The one-dimensional soft-Coulomb model of H₅³⁺

Two electrons on a continuous line repel by w(r) = 1/√(r² + 0.25), in atomic units. Fixed nuclei of charges 1, 1, 1, 1 and 1 at x = −4.5, −3, −1.5, 0.5 and 4.5 attract each with v(x) = −1/√((x + 4.5)² + 0.25) − 1/√((x + 3)² + 0.25) − 1/√((x + 1.5)² + 0.25) − 1/√((x − 0.5)² + 0.25) − 1/√((x − 4.5)² + 0.25). E is the lowest singlet, and E′ the lowest triplet. Nuclear repulsion is not included.

Bounds, including those on v and orbital energies, are rounded outwards (lower ones down, upper ones up). Gaps come from the printed numbers.

Cutting the line at ±9 with Neumann conditions can only lower E, and v ≥ −0.700 outside. With one or two electrons out there, their repulsion dropped and the rest bounded as below, the energy is at least −3.180 − 0.700 = −3.880 or −2 × 0.700 = −1.400. So a lower bound for |x| < 9 holds on the whole line, up to −3.880.

At the nuclei, v(−4.5) = −2 − 1/√2.5 − 1/√9.25 − 1/√25.25 − 1/√81.25 = −3.271, v(−3) = −1/√2.5 − 2 − 1/√2.5 − 1/√12.5 − 1/√56.5 = −3.681, v(−1.5) = −1/√9.25 − 1/√2.5 − 2 − 1/√4.25 − 1/√36.25 = −3.612, v(0.5) = −1/√25.25 − 1/√12.5 − 1/√4.25 − 2 − 1/√16.25 = −3.215 and v(4.5) = −1/√81.25 − 1/√56.5 − 1/√36.25 − 1/√16.25 − 2 = −2.658. Inside the cuts, orbitals 1 to 5 have energies of at least −3.180, −2.712, −2.333, −1.882, −1.826. Dropping w gives E ≥ −2 × 3.180 = −6.360.

A preliminary trial state gives E ≤ −5.55. Bazley's inequality w ≥ P[P(w + c)⁻¹P]⁻¹P − c holds for any projection P and shift c > 0. If P keeps the orbital products with energy under the cutoff −5.55 + c, all others stay at or above −5.55, and a finite matrix gives the bound. For the orbitals (1,1) alone, ⟨w⟩ ≈ 1.033 would become 1/1.270 − 0.02 ≈ 0.767 at c = 0.02. The cutoff −5.53 keeps (1,1) and (1,2), where 1/(w + 0.02) ≈ [[1.270, −0.099], [−0.099, 1.404]]. From unrounded entries and orbital energies, H becomes [[−5.587, 0.056], [0.056, −5.194]], which gives −5.595. The best trial state's main configurations in the first eight orbitals have these uncertified weights.
orbitals | energy | in that matrix's lowest state | in the best trial state
(1,1) | −2 × 3.180 = −6.360 | 0.9811 | 0.7399
(1,3) | −3.180 − 2.333 = −5.513 | left out | 0.1265
(2,2) | −2 × 2.712 = −5.424 | left out | 0.0974
(1,2) | −3.180 − 2.712 = −5.892 | 0.0189 | 0.0273
(1,4) | −3.180 − 1.882 = −5.062 | left out | 0.0019
(1,5) | −3.180 − 1.826 = −5.006 | left out | 0.0019
(2,3) | −2.712 − 2.333 = −5.045 | left out | 0.0014
all others | – | under 0.0005 | 0.0037

Rayleigh–Ritz with walls at ±9 gives upper bounds, and gaps are relative to w's effect, 0.808.
c | cutoff | Neumann states | lower | upper | gap | time
0.02 | −5.53 | 2 | −5.60 | −5.33 | 33% | 90 ms
0.5 | −5.05 | 5 | −5.561 | −5.542 | 2.4% | 80 ms
1.5 | −4.05 | 14 | −5.5546 | −5.5491 | 0.68% | 90 ms
3 | −2.55 | 42 | −5.5530 | −5.5512 | 0.22% | 0.10 s
10 | 4.45 | 235 | −5.55238 | −5.55226 | 0.015% | 0.25 s
30 | 24.45 | 770 | −5.5523445 | −5.5523393 | 0.00064% | 1.7 s
So −5.5523445 ≤ E ≤ −5.5523393. Removing one electron leaves H₅⁴⁺ in [−3.17930, −3.17929], costing 2.3730393 to 2.3730545.

The same method encloses the other state.
state | bound without w (inside the cuts) | main orbitals and weight | lower | upper | minus E
lowest triplet | −5.892 | (1,2), 94% | −5.4491202 | −5.4491171 | [0.1032191, 0.1032274]

Moving the five nuclei gives:
spacings | nuclear repulsion | that plus E | E′ − E
0.5, 0.5, 1, 3 | 6.7315 | [−1.69568, −1.69565] | [0.85194, 0.85200]
1, 1, 1.5, 3.5 | 4.3719 | [−2.29370, −2.29366] | [0.29792, 0.29799]
1.5, 1.5, 2, 4 | 3.21876893 | [−2.3335756, −2.3335703] | [0.1032191, 0.1032274]
2, 2, 2.5, 4.5 | 2.5498 | [−2.27284, −2.27281] | [0.03677, 0.03681]
3, 3, 3.5, 5.5 | 1.8069 | [−2.16130, −2.16128] | [0.00469, 0.00471]
So along this path the total has a local minimum between (1, 1, 1.5, 3.5) and (2, 2, 2.5, 4.5).